The quantum defect of the 1s ns series around a charge 6 with an inner particle of mass 2 and charge −1

In atomic units and in the continuum, with a fixed centre, H = p₁²/4 + p₂²/2 − 6/r₁ − 6/r₂ + 1/r₁₂. Write its levels with L = 0 and even parity as −36 + εₙ, for n = 1, 2, …, and bound εₙ.

Final and intermediate bounds are rounded outwards (lower ones down, upper ones up), with their coefficients rounded in the safe direction. Gaps come from the printed bounds.

1. Projection. Let P put particle 1 in e^(−12r), at −36. States orthogonal to P lie above −9 − 18 = −27 even without repulsion. As ⟨r₁²⟩ = 1/48 ≤ 0.145², Pr₁₂P ≤ √(r² + 0.145²)P, with r = r₂. By Cauchy–Schwarz 1/r₁₂ ≥ P(Pr₁₂P)⁻¹P, so the εₙ lie above the s levels of V = −6/r + 1/√(r² + 0.145²).

2. Tangents. With y = r/0.145, the repulsion is 0.145f(y)/r², where f = y²/√(1 + y²). Its slope y(y² + 2)/(1 + y²)^(3/2) rises until y = √2 and then stays above 1, so f lies above its tangents of slope at most 1, whose coefficients are rounded down here. Each gives a Coulomb potential with a 1/r² term, which is solved by lowering ℓ and n by some δ. The rows include the best of six tangents tried.
At y = 7/24, the line 0.538y − 0.0753 gives V ≥ −5.462/r − 0.0110/r², δ = 0.5 − √(0.5² − 0.022) ≤ 0.0226 and ε₁ ≥ −5.462²/(2·0.9774²) ≥ −15.62.
At y = 5/12, the line 0.712y − 0.137 gives V ≥ −5.288/r − 0.0199/r², δ = 0.5 − √(0.5² − 0.0398) ≤ 0.0416 and ε₁ ≥ −5.288²/(2·0.9584²) ≥ −15.23.
At y = 8/15, the line 0.836y − 0.196 gives V ≥ −5.164/r − 0.0285/r², δ = 0.5 − √(0.5² − 0.057) ≤ 0.0607 and ε₁ ≥ −5.164²/(2·0.9393²) ≥ −15.12.
At y = 3/4, the line 0.984y − 0.288 gives V ≥ −5.016/r − 0.0418/r², δ = 0.5 − √(0.5² − 0.0836) ≤ 0.0921 and ε₁ ≥ −5.016²/(2·0.9079²) ≥ −15.27.
At y² = (√5 − 1)/2, the line y − 0.301 gives V ≥ −5/r − 0.0437/r², δ = 0.5 − √(0.5² − 0.0874) ≤ 0.0968 and ε₁ ≥ −5²/(2·0.9032²) ≥ −15.33.

3. Trial states. The cloud of e^(−12r) has the potential 1/r − (12 + 1/r)e^(−24r) < 1/r. So outer orbitals of charge 5 give εₙ ≤ −25/(2n²), by min–max. For e^(−5r) the exponential term takes off a further (5/17)³·(12 + 17) ≥ 0.73, so ε₁ ≤ −25/2 − 0.73 = −13.23.

Result: −15.12 ≤ ε₁ ≤ −13.23. Relative to the fully screened binding energy, 25/2, the gaps are 19.1% (slope 0.538), 16.0% (slope 0.712), 15.1% (slope 0.836), 16.3% (slope 0.984) and 16.8% (slope 1). Higher up, with the best of these lines each time:
−3.46 ≤ −5²/(2·1.9032²) ≤ ε₂ ≤ −25/8 ≤ −3.12
−1.484 ≤ −5²/(2·2.9032²) ≤ ε₃ ≤ −25/18 ≤ −1.388
−0.520 ≤ −5²/(2·4.9032²) ≤ ε₅ ≤ −1/2 = −0.5
−0.03156 ≤ −5²/(2·19.9032²) ≤ ε₂₀ ≤ −1/32 = −0.03125
Every member's quantum defect lies between 0 and 0.0968.

Second case. With a fixed centre, H = p₁²/4 + p₂²/2 − 18/r₁ − 6/r₂ + 3/r₁₂. Write its levels with L = 0 and even parity as −324 + εₙ, for n = 1, 2, …, and bound εₙ.

1. Projection. Let P put particle 1 in e^(−36r), at −324. States orthogonal to P lie above −81 − 18 = −99 even without repulsion. As ⟨r₁²⟩ = 1/432 ≤ 0.0482², Pr₁₂P ≤ √(r² + 0.0482²)P, with r = r₂. By Cauchy–Schwarz 1/r₁₂ ≥ P(Pr₁₂P)⁻¹P, so the εₙ lie above the s levels of V = −6/r + 3/√(r² + 0.0482²).

2. Tangents. With y = r/0.0482, the repulsion is 0.1446f(y)/r², where f = y²/√(1 + y²).
At y = 8/15, the line 0.836y − 0.196 gives V ≥ −3.492/r − 0.0284/r², δ = 0.5 − √(0.5² − 0.0568) ≤ 0.0605 and ε₁ ≥ −3.492²/(2·0.9395²) ≥ −6.91.
At y = 3/4, the line 0.984y − 0.288 gives V ≥ −3.048/r − 0.0417/r², δ = 0.5 − √(0.5² − 0.0834) ≤ 0.0919 and ε₁ ≥ −3.048²/(2·0.9081²) ≥ −5.64.
At y² = (√5 − 1)/2, the line y − 0.301 gives V ≥ −3/r − 0.0436/r², δ = 0.5 − √(0.5² − 0.0872) ≤ 0.0966 and ε₁ ≥ −3²/(2·0.9034²) ≥ −5.52.

3. Trial states. The cloud of e^(−36r) has the potential 1/r − (36 + 1/r)e^(−72r) < 1/r. So outer orbitals of charge 3 give εₙ ≤ −9/(2n²), by min–max. For e^(−3r) the exponential term takes off a further 3·(1/13)³·(36 + 39) ≥ 0.10, so ε₁ ≤ −9/2 − 0.10 = −4.6.

Result: −5.52 ≤ ε₁ ≤ −4.6. Relative to the fully screened binding energy, 9/2, the gaps are 51.3% (slope 0.836), 23.1% (slope 0.984) and 20.4% (slope 1). Higher up, with the best of these lines each time:
−1.25 ≤ −3²/(2·1.9034²) ≤ ε₂ ≤ −9/8 ≤ −1.12
−0.534 ≤ −3²/(2·2.9034²) ≤ ε₃ ≤ −1/2 = −0.5
−0.1872 ≤ −3²/(2·4.9034²) ≤ ε₅ ≤ −9/50 = −0.18
−0.01136 ≤ −3²/(2·19.9034²) ≤ ε₂₀ ≤ −9/800 = −0.01125
Every member's quantum defect lies between 0 and 0.0966.